The magnetization curve of the spin-(2, 1) Heisenberg chain with single-ion anisotropy and biquadratic exchange

Each cell n ∈ ℤ has spins aₙ and bₙ of lengths 2 and 1 (ħ = 1), and

H = H₀ − h Sᶻ_total, with H₀ = Σₙ [aₙ·bₙ + bₙ·aₙ₊₁ − (aᶻₙ)² − (bᶻₙ)² − 0.1 [(aₙ·bₙ)² + (bₙ·aₙ₊₁)²]].

Bound M, the ground state's Sᶻ per cell, for h ≥ 0.

Bounds on energies, M and h are rounded outwards (lower ones down, upper ones up). Widths come from the printed bounds.

Let e(h) be the ground-state energy per cell. At h = 4, the translates of

K = a₂·b₂ + 0.8 b₁·a₂ + 0.2 b₂·a₃ − (aᶻ₂)² − (bᶻ₂)² − 0.1 (a₂·b₂)² − 0.1 (b₁·a₂)² − 3.9 aᶻ₂ − 0.1 aᶻ₃ − 1.8 bᶻ₁ − 2.2 bᶻ₂

add up to H. The lowest sectors of K begin at −14.640 for total Sᶻ = 1 (34 states), −14.865 for 2 (27), −14.727 for 3 (18) and −14.891 for 4 (10). So e(4) ≥ −14.891.

Below, L ≤ e comes in the same way from clusters of up to five spins, with the best added operator that cancels between translates. These are separate certificates, which are not printed, and L(4) = −14.8357 improves on the bound from K. A matrix-product state with ⟨H₀⟩ ≤ ε and magnetization m (both rounded safely) gives e ≤ U = ε − hm, rounded up. Reversing all spins shows that M ≥ 0 for h > 0. A ground state at h is a trial state at h′, so (h′ − h)M ≤ U(h) − L(h′), and the best h′ on each side gives the last column. A cluster certificate proves M = 3 for h > 4.706.

h | ε | m | U | L | proved M
0 | −10.8329 | 1 | −10.8329 | −10.835 | within ±1.01
0.4 | −10.8329 | 1 | −11.2329 | −11.2352 | 0.9947 to 1.0008
0.8 | −10.8329 | 1 | −11.6329 | −11.6351 | 0.9973 to 1.0009
1.2 | −10.8329 | 1 | −12.0329 | −12.0349 | 0.9982 to 1.0010
1.6 | −10.8329 | 1 | −12.4329 | −12.4349 | 0.9986 to 1.0012
2 | −10.8329 | 1 | −12.8329 | −12.8348 | 0.9989 to 1.0014
2.4 | −10.8329 | 1 | −13.2329 | −13.2348 | 0.9991 to 1.0018
2.8 | −10.8329 | 1 | −13.6329 | −13.6349 | 0.9992 to 1.0024
3.2 | −10.8329 | 1 | −14.0329 | −14.035 | 0.9993 to 1.0035
3.6 | −10.8329 | 1 | −14.4329 | −14.4353 | 0.9994 to 1.0070
4 | −10.8329 | 1 | −14.8329 | −14.8357 | 0.99 to 1.16
4.4 | −8.0152 | 1.6471 | −15.2624 | −15.296 | 1.06 to 2.35
4.8 | −1.8 | 3 | −16.2 | −16.2 | 3

The trial energy −10.8329 − h exceeds L(0) by at most 0.0021 and L(4) by at most 0.0028, so 1 − 0.0021/h ≤ M ≤ 1 + 0.0028/(4 − h) in between. For 1 ≤ h ≤ 3, this keeps M within 0.9979 to 1.0028, where 1 is 1/3 of saturation. The trial state at h = 0 has, averaged over n, ⟨aᶻₙ⟩ = 1.926, ⟨bᶻₙ⟩ = −0.926, ⟨aₙ·bₙ⟩ = −2.361, ⟨bₙ·aₙ₊₁⟩ = −2.361, ⟨(aᶻₙ)²⟩ = 3.792, ⟨(bᶻₙ)²⟩ = 0.936, ⟨(aₙ·bₙ)²⟩ = 6.920 and ⟨(bₙ·aₙ₊₁)²⟩ = 6.920.

At h = 2, the rows 0 and 4 give (−10.835 + 12.8329)/2 ≤ M ≤ (−12.8329 + 14.8357)/2. That interval depends on the cluster (a run of sites in the order a₁, b₁, a₂, …) as follows.

best of up to three clusters of each length, by the sum of both L | L(0) | L(4) | M(2) | width, as a part of saturation | time
b₁a₂b₂ | −11.359 | −14.903 | 0.73 to 1.04 | 10% | 0.09 s
a₁…b₂ | −10.86 | −14.86 | 0.986 to 1.014 | 0.93% | 0.6 s
first table (up to 5 spins) | −10.835 | −14.8357 | 0.9989 to 1.0014 | 0.083% | 3 s

The rounded table can't prove an exactly flat plateau, but it limits how wide one can be. A state of magnetization M has ⟨H₀⟩ ≥ L + hM for every row of the first table. To be a ground state it must lie at or below every trial energy, which is possible only between the fields listed here for chosen values of M.

M | ⟨H₀⟩ ≥ | lowest h | highest h
0 | −10.835 | 0 | (−10.8329 + 10.835)/1 ≤ 0.01
1 | −10.8348 | 0 | (−8.0152 + 10.8348)/(1.6471 − 1) ≤ 4.36
2 | −6.496 | (−6.496 + 10.8329)/(2 − 1) ≥ 4.33 | (−1.8 + 6.496)/(3 − 2) ≤ 4.70